Random isotopes in a harmonic chain of linked squares: the zero-point energy

Atoms of mass 1 on the infinite chain of linked squares (rings ABAB, each joined to the next by a link between A sites) have one displacement x each. An A site (1/2 of all) has 2 ring bonds and 1 link bond, and a B site has 2 ring bonds. A bond costs ½K(x_i − x_j)², with K = 2 (ring) and 1 (link), and each site has a tether x². Independently, with probability 2/3, each atom has its mass multiplied by 1/2.
Bound the quantum ground-state energy per atom, e, with ħ = 1.

Bounds and ranges, including those in percent, are rounded outwards (lower ends down, upper ends up). Gaps and other percentages come from the printed bounds.

Let ξ = 1 or 2 be the factor on an atom's inverse mass, so that ξ_k = ⟨ξᵏ⟩ = 5/3, 3, 17/3, 11. With D the force-constant matrix in mass-weighted coordinates, e = ½ tr √D per atom. This is 1.236610 to 1.236611 if every ξ = 1, and 1.748831 to 1.748832 if every ξ = 2. It is jointly concave in the ξ's and, as a trace norm, jointly convex in their square roots. By Jensen's inequality, the uniform crystal with ξ = 5/3 gives e ≤ 1.5965, and that with ξ = 1.628 ≤ ⟨√ξ⟩² gives e ≥ 1.5778. The latter is also the energy of two pure domains, up to rounding.

At most μ₀ = 1 mode per atom can have ω > 0. The moments μ_k = tr Dᵏ per atom are sums over closed walks on the atoms. Staying has the weight 7/m on A and 6/m on B, and stepping along a bond −K/m. Using one atom j times brings a factor ξ_j:
μ₁ = (13/2)ξ₁ = 65/6
μ₂ = (85/2)ξ₂ + (17/2)ξ₁² = 1360/9
μ₃ = (559/2)ξ₃ + (333/2)ξ₁ξ₂ = 7249/3
μ₄ = (3697/2)ξ₄ + 1458ξ₁ξ₃ + (1507/2)ξ₂² + 80ξ₁²ξ₂ + 32ξ₁⁴ = 3385685/81

Now 2e sums ω over the modes, and μ_k sums ω²ᵏ. By Hölder's inequality, e ≤ ½√(μ₀μ₁) ≤ 1.6458 and e ≥ ½√(μ₁³/μ₂) ≥ 1.4503. Polynomials that are nonnegative for ω ≥ 0 and have no odd power beyond ω, summed over the modes, do better:
(ω − 2)²(ω − 4)²(ω² + 12ω + 44) = ω⁶ − 48ω⁴ + 1200ω² − 3456ω + 2816 ≥ 0, so 6912e ≤ 2816μ₀ + 1200μ₁ − 48μ₂ + μ₃, or e ≤ 1.5884.
ω(ω − 3)²(ω − 4)²(61ω³ + 854ω² + 4309ω + 8232) = 61ω⁸ − 3194ω⁶ + 64621ω⁴ − 762480ω² + 1185408ω ≥ 0, so 2370816e ≥ 762480μ₁ − 64621μ₂ + 3194μ₃ − 61μ₄, or e ≥ 1.5451.

Such polynomials with n double roots need the moments up to μ_2n, and the best roots are Gauss nodes. The moments are exact, from an expansion in the fluctuations of ξ with the listed number of terms.
n | μ_2n/μ_(2n−1) | terms | e ≥ | e ≤ | gap/upper bound | seconds from n − 1 to n
2 | 17.3 | 205 | 1.551 | 1.585 | 2.1% | 0.002
3 | 18.8 | 681 | 1.5728 | 1.5795 | 0.42% | 0.004
4 | 19.6 | 2042 | 1.57747 | 1.57884 | 0.087% | 0.005
5 | 20.0 | 5472 | 1.578461 | 1.578749 | 0.018% | 0.01
6 | 20.3 | 14302 | 1.578660 | 1.578732 | 0.0046% | 0.03
8 | 20.7 | 89128 | 1.578723 | 1.578728 | 0.00032% | 0.3
In all, 1.578723 ≤ e ≤ 1.578728.

The random mixture lies 0.040% to 0.041% above two pure domains, so zero-point motion strictly favours demixing. At other probabilities, with n = 11:
probability | μ₁ | μ₂ | e ≥ | e ≤ | excess over domains
0.1 | 7.15 | 65.535 | 1.288086 | 1.288087 | 0.019% to 0.020%
0.25 | 8.125 | 87.65625 | 1.365196 | 1.365197 | 0.038% to 0.039%
0.5 | 9.75 | 125.375 | 1.493433 | 1.493434 | 0.047% to 0.048%
0.75 | 11.375 | 164.15625 | 1.621314 | 1.621315 | 0.033% to 0.034%
0.9 | 12.35 | 187.935 | 1.697869 | 1.697870 | 0.015% to 0.016%